Bounds on the spin states of ions of spin 1/2 and 3/2 joined by a ligand at 80°

The cluster has six orbitals and eight electrons, with model parameters in eV:
- ion A: orbital d₁ at ε = −1; U = 6
- ligand L: orbitals x and y at ε = −6; U = 3, J = 0.6
- ion B: orbitals d₁, d₂ and d₃ at ε = −9; U = 6, J = 1
Each atom has Σ εᵢnᵢ + U Σ nᵢ↑nᵢ↓, plus Kanamori's (U − 5J/2)nᵢnⱼ − 2J Sᵢ·Sⱼ + J(c†ᵢ↑c†ᵢ↓cⱼ↓cⱼ↑ + h.c.) for each pair of its orbitals. The hopping −t Σσ (c†ᵢσ cⱼσ + h.c.) has t = 0.96 for A(d₁)–L(x); t = −0.96 for B(d₁)–L(x); t = 1.15 for A(d₁)–L(y) and B(d₁)–L(y); t = −0.1 for A(d₁)–B(d₁).

E(S) is this finite model's lowest energy with total spin S, measured from −31 eV, the rounded minimum without hopping. Which spin is lowest, and how much of the Hilbert space does a proof need?

Bounds are rounded outwards (lower ones down, upper ones up, after a tiny safety margin that can shift even round values). Unless stated otherwise, differences and percentages come from the printed numbers.

Write n(s) for an atom with n electrons and spin s. The atomic multiplets used below are
- A: 0(0) at 0; 1(1/2) at −1; 2(0) at 4
- L: 2(1) at −10.8; 2(0) at −9.6 and −8.4; 3(1/2) at −12; 4(0) at −12
- B: 2(1) at −15; 3(3/2) at −18; 3(1/2) at −15; 4(1) at −13; 4(0) at −11

Sort the states of spin S into classes by the multiplet on each atom. If a state's parts have lengths xₖ, then ⟨H⟩ ≥ Σ fₖxₖ² − 2Σ τₖₗxₖxₗ, where fₖ is class k's atomic energy and τₖₗ, for l < k, is the norm of the hopping between two classes. So this comparison matrix's lowest eigenvalue bounds E(S) from below. H also conserves the parity of the electron count in each of {A(d₁), L(x), L(y), B(d₁)}, B(d₂) and B(d₃), so each parity sector can have its own matrix, and E(S) is at least the least of their bounds. Numerically a lowest state lies in (even, odd, odd) for S = 1 and 2. There the matrix has 12 classes for S = 1 and four classes for S = 2.

class | A L B | f | τ to earlier rows, S = 1 | τ to earlier rows, S = 2 | x² at the bound, S = 1 | true weight
1 | 1(1/2) 4(0) 3(3/2) | 0 | – | – | 0.740 | 0.863
2 | 1(1/2) 4(0) 3(1/2) | 3 | – | no such state | 0.028 | <10⁻⁵
3 | 1(1/2) 3(1/2) 4(1) | 5 | 1.50 to 1, 1.50 to 2 | 1.50 to 1 | 0.120 | 0.066
4 | 2(0) 3(1/2) 3(3/2) | 5 | 1.50 to 1, 0.100 to 3 | 1.50 to 1, 0.100 to 3 | 0.074 | 0.066
5 | 0(0) 4(0) 4(1) | 6 | 0.115 to 1, 0.0817 to 2, 2.12 to 3 | no such state | 0.014 | 0.001
6 | 1(1/2) 3(1/2) 4(0) | 7 | 1.50 to 2 | no such state | 0.001 | <10⁻⁵
7 | 2(0) 3(1/2) 3(1/2) | 8 | 1.50 to 2, 0.100 to 3, 0.100 to 6 | no such state | 0.004 | 0.00006
8 | 2(0) 4(0) 2(1) | 8 | 0.115 to 1, 0.0817 to 2, 1.73 to 4, 1.22 to 7 | no such state | 0.005 | 0.0006
9 | 2(0) 2(1) 4(1) | 11.2 | 1.50 to 3, 0.865 to 4, 1.22 to 7 | 1.50 to 3, 1.50 to 4 | 0.005 | 0.001
10 | 2(0) 2(0) 4(1) | 12.4 | 1.50 to 3, 1.22 to 4, 0.865 to 7 | no such state | 0.005 | 0.002
11 | 2(0) 2(1) 4(0) | 13.2 | 1.50 to 6, 1.50 to 7 | no such state | 0.0001 | <10⁻⁵
12 | 2(0) 2(0) 4(1) | 13.6 | 1.50 to 3, 1.22 to 4, 0.865 to 7 | no such state | 0.004 | 0.0001

With their entries unrounded, the matrices' lowest eigenvalues are at least −1.106 and −0.837. Next, keep all states below a cut in f. Alone they give an upper bound. Keeping their coupling to the rest, whose own block is replaced by floors from its comparison matrix, gives a lower bound. For S = 1 the cuts keep 1, 23, 49 and 92 of 105 states. The last row is a verified diagonalization, and the others took 0.3 s in all.

method | E(1) | E(2)
classes by charge alone | ≥ −1.459 | ≥ −0.848
classes by multiplet | ≥ −1.256 | ≥ −0.848
classes by multiplet and parity | ≥ −1.106 | ≥ −0.837
cut at 1 eV | [−1.106, 0.001] | [−0.837, 0.001]
cut at 6 eV | [−0.883, −0.777] | [−0.821, −0.775]
cut at 10 eV | [−0.834, −0.788] | [−0.821, −0.775]
cut at 16 eV | [−0.834, −0.833] | [−0.821, −0.820]
all states | [−0.8335, −0.8334] | [−0.8203, −0.8202]

For S = 1 the multiplet bound in the sector shown misses the last row's upper end by 0.2726 eV, or 33% of |E(1)|, which measures the gain from hopping. Making the true state's couplings between classes all negative accounts for <0.1% of the unrounded slack; that part is interference around loops of classes. The ground state is a triplet, as the same diagonalization puts the spins not shown at or above 1.61 eV, and the quintet is 13.1 to 13.3 meV higher. Given its upper bound, the rows down to the cut at 6 eV already exclude the other spin shown.

With every hopping scaled, the bound by multiplet and parity and a numerical eigenvector give these brackets.

factor | E(1) | E(2) | width/|E(1)|
0.25 | [−0.0579, −0.0561] | [−0.05604, −0.05570] | 3.2%
0.5 | [−0.243, −0.220] | [−0.2212, −0.2186] | 10%
1.5 | [−2.705, −1.733] | [−1.739, −1.696] | 56%
2 | [−4.776, −2.830] | [−2.829, −2.753] | 69%